The ground-state spin of V₁₁ as an 11-site fragment of the face-centred cubic lattice

Sites 1, 2, 3, 5…11 are V⁴⁺ (s = 1/2); site 4 is V³⁺ (s = 1). H = Σ J Sᵢ·Sⱼ over 21 bonds (model values, cm⁻¹):
J = 100 on 1–2, 1–6, 2–3, 3–6, 5–8, 7–9, 7–10, 9–11, 10–11
J = 60 on 4–5, 4–8
J = 40 on 1–4, 1–5, 2–5, 2–6, 4–7, 5–6, 7–8, 8–9, 8–10, 9–10
Without diagonalizing, which total spin from 0 to 6 has the least energy E(S)? M is the total Sᶻ.

Bounds are rounded outwards (lower ones down, upper ones up). Differences and the percentage come from the printed bounds.

Lieb–Mattis fails on the loop 1–2–5–1, with its 3 antiferromagnetic bonds. A best collinear state turns 2, 4, 6, 9, 10 down and frustrates 1–5, 2–6, 5–8, 7–8, 9–10, for an energy −405 + 2×65 = −275 and |M| = 0.

S(A) sums the spins on the sites A, and a ⊗ b → c gives the sizes of two spins and of their sum. In a coupled state Sᵢ acts as gᵢS(A) (projection theorem), with g = 1 at first. Joining A to B adds the energy K times the product S(A)·S(B), where K = Σ J gᵢgⱼ over the bonds between them:
  Align S(1,3) to 1: g = 1/2.
  Align S(2,6) to 1: g = 1/2, inner bonds 40×0.25 = 10.
  Align S(5,8) to 1: g = 1/2, inner bonds 100×0.25 = 25.
  Align S(7,11) to 1: g = 1/2.
  Align S(9,10) to 1: g = 1/2, inner bonds 40×0.25 = 10.
  S₄ with S(5,8), 1 ⊗ 1 → 0: product (0 − 2 − 2)/2 = −2, K = 2×60×(1/2) = 60, energy −120.
  S(1,3) with S(2,6), 1 ⊗ 1 → 0: product (0 − 2 − 2)/2 = −2, K = 4×100×(1/2)×(1/2) = 100, energy −200.
  S(7,11) with S(9,10), 1 ⊗ 1 → 0: product (0 − 2 − 2)/2 = −2, K = 4×100×(1/2)×(1/2) = 100, energy −200.
So min E ≤ 2×10 + 25 − 120 − 2×200 = −475, with S = 0. A matrix-product state certifies E(0) ≤ −496.63. Any sector with a lower bound above that is out.

Split H − 140M into solvable pieces, whose minima add up to a lower bound. M′ is a piece's own M:
  20 S₁·S₄ − 30M′ is least at 1/2 ⊗ 1 → 1/2: 20×(−1) − 30×(1/2) = −35; likewise S₄·S₇
  40 S₂·S₃ − 40M′ is least at 1/2 ⊗ 1/2 → 0: 40×(−0.75) − 40×0 = −30; likewise S₃·S₆, S₉·S₁₁ and S₁₀·S₁₁
  40 S₅·S₈ − 35M′ is least at 1/2 ⊗ 1/2 → 0: 40×(−0.75) − 35×0 = −30
  5 S₁·S(2,4,6) is least at 1/2 ⊗ 2 → 3/2: 5×(−1.5) = −7.5; likewise S₇·S(4,9,10)
  5 S₃·S(2,6) − 5M′ is least at 1/2 ⊗ 1 → 1/2: 5×(−1) − 5×(1/2) = −7.5; likewise S₁₁·S(9,10)
  15 S₄·S(1,7) − 15M′ is least at 1 ⊗ 1 → 0: 15×(−2) − 15×0 = −30
  30 S(4,5,8)² − 65M′ is least at spin 1: 30×2 − 65×1 = −5
  20 S(1,2,5,6)² − 40M′ is least at spin 0: 20×0 − 40×0 = 0; likewise S(7,8,9,10)²
  55 S(1,3)·S(2,6) − 55M′ is least at 1 ⊗ 1 → 0: 55×(−2) − 55×0 = −110; likewise S(7,11)·S(9,10)
Bonds in several pieces get their full J: 55 + 40 + 5 = 100 on 1–2, 2–3; 20 + 15 + 5 = 40 on 1–4; 60 + 40 = 100 on 5–8 (and bonds equivalent by symmetry). The pieces' fields total 55 + 40 + 30 + 15 = 140 on 1, 7; 55 + 2×40 + 5 = 140 on 2, 3, 6, 9, 10, 11; 65 + 2×30 + 15 = 140 on 4; 65 + 40 + 35 = 140 on 5, 8. Subtract the squares' s(s+1) terms, 225. The sum is −2×35 − 4×30 − 30 − 2×7.5 − 2×7.5 − 30 − 5 − 2×110 − 225 = −730, so at M = S, E(S) ≥ −730 + 140S. That reaches −496.63 at S ≈ 1.67, and excludes S ≥ 2.

A moment bound minimizes ⟨H⟩ requiring only ⟨O†O⟩ ≥ 0 for spin polynomials O of a given degree (at degree 3, scalars and vectors on connected sites), and that S² acts as S(S+1) in the moments used. Optimality adds two facts about a sector's lowest state: ⟨[H, Sᵢ·Sⱼ×Sₖ]⟩ = 0, and ⟨[O, [H, O]]⟩ ≥ 0 for O = Σ c Sᵢ·Sⱼ. Certified bounds on E(S) (costs are for S = 0):
S | multiplets | degree 1 (21 moments, <0.1 s) ≥ | degree 2 (294, 0.2 s) ≥ | + optimality (294, 0.4 s) ≥ | + degree 3 (858, 1 s) ≥ | trial ≤
0 | 90 | −793.25 | −497.30 | −497.07 | −496.64 | −496.63
1 | 207 | −764.43 | −475.17 | −474.19 | −472.94 | −472.88
The spins not listed are already excluded.

Degree 1 removes none; degree 2 removes S = 1. E(0) is enclosed to 0.01 cm⁻¹ (0.0020% of 496.63). So the ground state has S = 0, as the collinear state suggests. The lowest level of another spin lies between −472.94 + 496.63 = 23.69 and −472.88 + 496.64 = 23.76 cm⁻¹ higher.

Uncertified, symmetrized ⟨Sᵢ·Sⱼ⟩ at S = 0 in the last relaxation (trial state in brackets), for one bond of each symmetry class: −0.47 (−0.47) on 1–2, −0.37 (−0.37) on 1–4, 0.19 (0.19) on 1–5, −0.49 (−0.49) on 2–3, −0.21 (−0.21) on 2–5, 0.25 (0.25) on 2–6, −0.90 (−0.90) on 4–5, 0.22 (0.22) on 5–8.